Cutting a 14-site piece of the square lattice into fragments: lower bounds in the Hubbard model

The sites, with one orbital each, lie on a square grid:

 1   2           3
 4   5   6   7   8
         9  10  11  12
                13  14

The 17 nearest-neighbour bonds are 1–2, 4–5–6–7–8, 9–10–11–12, 13–14, 1–4, 2–5, 3–8, 6–9, 7–10, 8–11, 11–13 and 12–14. The Hamiltonian is H = −t Σ hᵢⱼ + U Σ nᵢ↑nᵢ↓, where hᵢⱼ = Σσ (c†ᵢσ cⱼσ + h.c.) hops along a bond. Here t = 1 and U = 2, so energies are in units of t.

We bound E₀, the lowest energy of this finite lattice model with 12 electrons, using interacting pieces of at most six sites.

Bounds are rounded outwards (lower ones down, upper ones up, after a tiny safety margin that can shift even round values), unless marked “about”. Gaps and percentages come from the printed numbers.

From above, the best determinant found, which breaks spin symmetry with |n↑ − n↓| up to 0.62, gives −12.274 and a matrix-product state of bond dimension 200 gives E₀ ≤ −12.819, with a hopping energy of −16.1. For a lower bound, put xᵢ = nᵢ − 1 and qᵢ = xᵢ²/2. Since Σxᵢ = −2, the on-site terms equal 2Σqᵢ − 2, and any multiple μ(Σxᵢ + 2) can be subtracted. If H is cut into pieces, E₀ is at least the sum of their lowest eigenvalues, each taken over all electron numbers N and spins S (Anderson's bound).

Start with the bonds. Each term is shared equally among those of the 17 pieces that contain it. Here μ = −2.4, which leaves a constant of 2.8. Like pieces share a row.

piece | how many | N, S | energy ≥
−h₁₂ + q₁ + q₂ + 1.2(x₁ + x₂) | 4 | 1, 1/2 | −1.701
−h₂₅ + q₂ + (2/3)q₅ + 1.2x₂ + 0.8x₅ | 4 | 2, 0 | −1.653
−h₃₈ + 2q₃ + (2/3)q₈ + 2.4x₃ + 0.8x₈ | 1 | 1, 1/2 | −2.037
−h₅₆ + (2/3)(q₅ + q₆) + 0.8(x₅ + x₆) | 4 | 2, 0 | −1.695
−h₈,₁₁ + (2/3)q₈ + 0.5q₁₁ + 0.8x₈ + 0.6x₁₁ | 2 | 2, 0 | −1.737
−h₁₁,₁₂ + 0.5q₁₁ + q₁₂ + 0.6x₁₁ + 1.2x₁₂ | 2 | 2, 0 | −1.721

So E₀ ≥ 2.8 − 4×1.701 − 4×1.653 − 2.037 − 4×1.695 − 2×1.737 − 2×1.721 = −26.349. The pieces' ground states disagree: ⟨q₈⟩ is 0.144 in {3, 8} but 0.216 in {8, 11} (the symmetry-averaged trial state has 0.186). Moving a little of a term to the piece where it contributes the higher energy raises the sum.

The next table tunes the shares, then adds a free-electron piece that spans the whole graph (its minimum is −Σ|one-electron levels|), and then lets overlapping pieces trade terms Sᵢ·Sⱼ, xᵢxⱼ and longer hops that cancel in the sum. Each entry has its own tuned μ. A piece that lies inside a larger one is dropped. A linking piece is a bond that those rings miss, with its neighbours if that makes at most six.

pieces | how many | sites in each | equal | tuned | free piece | trades | gap/hopping energy | seconds
bonds | 17 | 2 | −26.07 | −25.78 | −15.98 | −15.98 | 20% | 0.7
stars (a site and its neighbours) | 13 | 3–5 | −17.67 | −16.50 | −14.97 | −14.87 | 13% | 2.3
connected triples | 28 | 3 | −20.22 | −19.54 | −15.44 | −15.27 | 15% | 4.0
squares with linking pieces | 6 | 4–6 | −15.24 | −14.54 | −14.19 | −14.06 | 7.7% | 4.9
connected sets of four | 43 | 4 | −19.60 | −14.48 | −14.20 | −14.09 | 7.9% | 17
fused squares (joined in pairs where they share a bond) with linking pieces | 5 | 4–6 | −14.57 | −14.17 | −14.00 | −13.84 | 6.3% | 7.8

For the fused squares with linking pieces, the three steps remove 23%, 10% and 9% of the equal shares' gap. Without the free piece, the tuned bonds and connected triples do worse than simply dropping U, which gives about −16.89.

Here is a whole certificate on the fused squares with linking pieces, with the shares from the column “free piece” rounded. Here μ = −0.6, which leaves a constant of −0.8. A piece's slack is its mean in the trial state less its bound.

piece | copies | N, S | energy ≥ | slack
−0.9(h₁₂ + h₁₄) − 0.65(h₂₅ + h₄₅) + 2q₁ + 1.9(q₂ + q₄) + 0.75q₅ + 0.6x₁ + 0.55(x₂ + x₄) + 0.2x₅ | 1 | 4, 0 | −2.176 | 0.093
−0.15(h₂₅ + h₄₅) − 0.55h₅₆ − 0.25(h₆₇ + h₆₉) + 0.1(q₂ + q₄) + 1.25q₅ + 1.4q₆ + 0.2(q₇ + q₉) + 0.05(x₂ + x₄ + x₇ + x₉) + 0.3(x₅ + x₆) | 1 | 5, 1/2 | −0.991 | 0.194
−0.75h₃₈ − 0.4h₇₈ − 0.35h₈,₁₁ + 2q₃ + 0.25q₇ + 1.65q₈ + 0.05q₁₁ + 0.6x₃ + 0.05x₇ + 0.35x₈ | 1 | 3, 1/2 | −1.187 | 0.133
−0.4(h₆₇ + h₆₉) − 0.3h₇₈ − 0.6h₇,₁₀ − 0.2h₈,₁₁ − 0.7h₉,₁₀ − 0.5h₁₀,₁₁ + 0.6q₆ + 1.55q₇ + 0.35q₈ + 1.8q₉ + 2q₁₀ + 1.05q₁₁ + 0.2x₆ + 0.5(x₇ + x₁₀) + 0.15x₈ + 0.55x₉ + 0.3x₁₁ | 1 | 6, 0 | −1.983 | 0.373
−0.7(h₁₁,₁₂ + h₁₁,₁₃) − 0.85(h₁₂,₁₄ + h₁₃,₁₄) + 0.9q₁₁ + 2(q₁₂ + q₁₃ + q₁₄) + 0.25x₁₁ + 0.6(x₁₂ + x₁₃ + x₁₄) | 1 | 4, 0 | −2.126 | 0.162
−0.1(h₁₂ + h₁₄) − 0.2(h₂₅ + h₄₅) − 0.25h₃₈ − 0.45(h₅₆ + h₈,₁₁) − 0.35(h₆₇ + h₆₉) − 0.3(h₇₈ + h₉,₁₀ + h₁₁,₁₂ + h₁₁,₁₃) − 0.4h₇,₁₀ − 0.5h₁₀,₁₁ − 0.15(h₁₂,₁₄ + h₁₃,₁₄) + 0.1(x₅ + x₆ + x₈ + x₁₀) + 0.05x₁₁ | 1 | free | −4.789 | 0.277

So E₀ ≥ −0.8 − 2.176 − 0.991 − 1.187 − 1.983 − 2.126 − 4.789 = −14.052. The slacks add up to 1.232, which is this certificate's gap up to rounding, and 30% of that lies in the piece on {6, 7, 8, 9, 10, 11}. The best entry in the table of all the cuts gives −13.84 ≤ E₀ ≤ −12.819.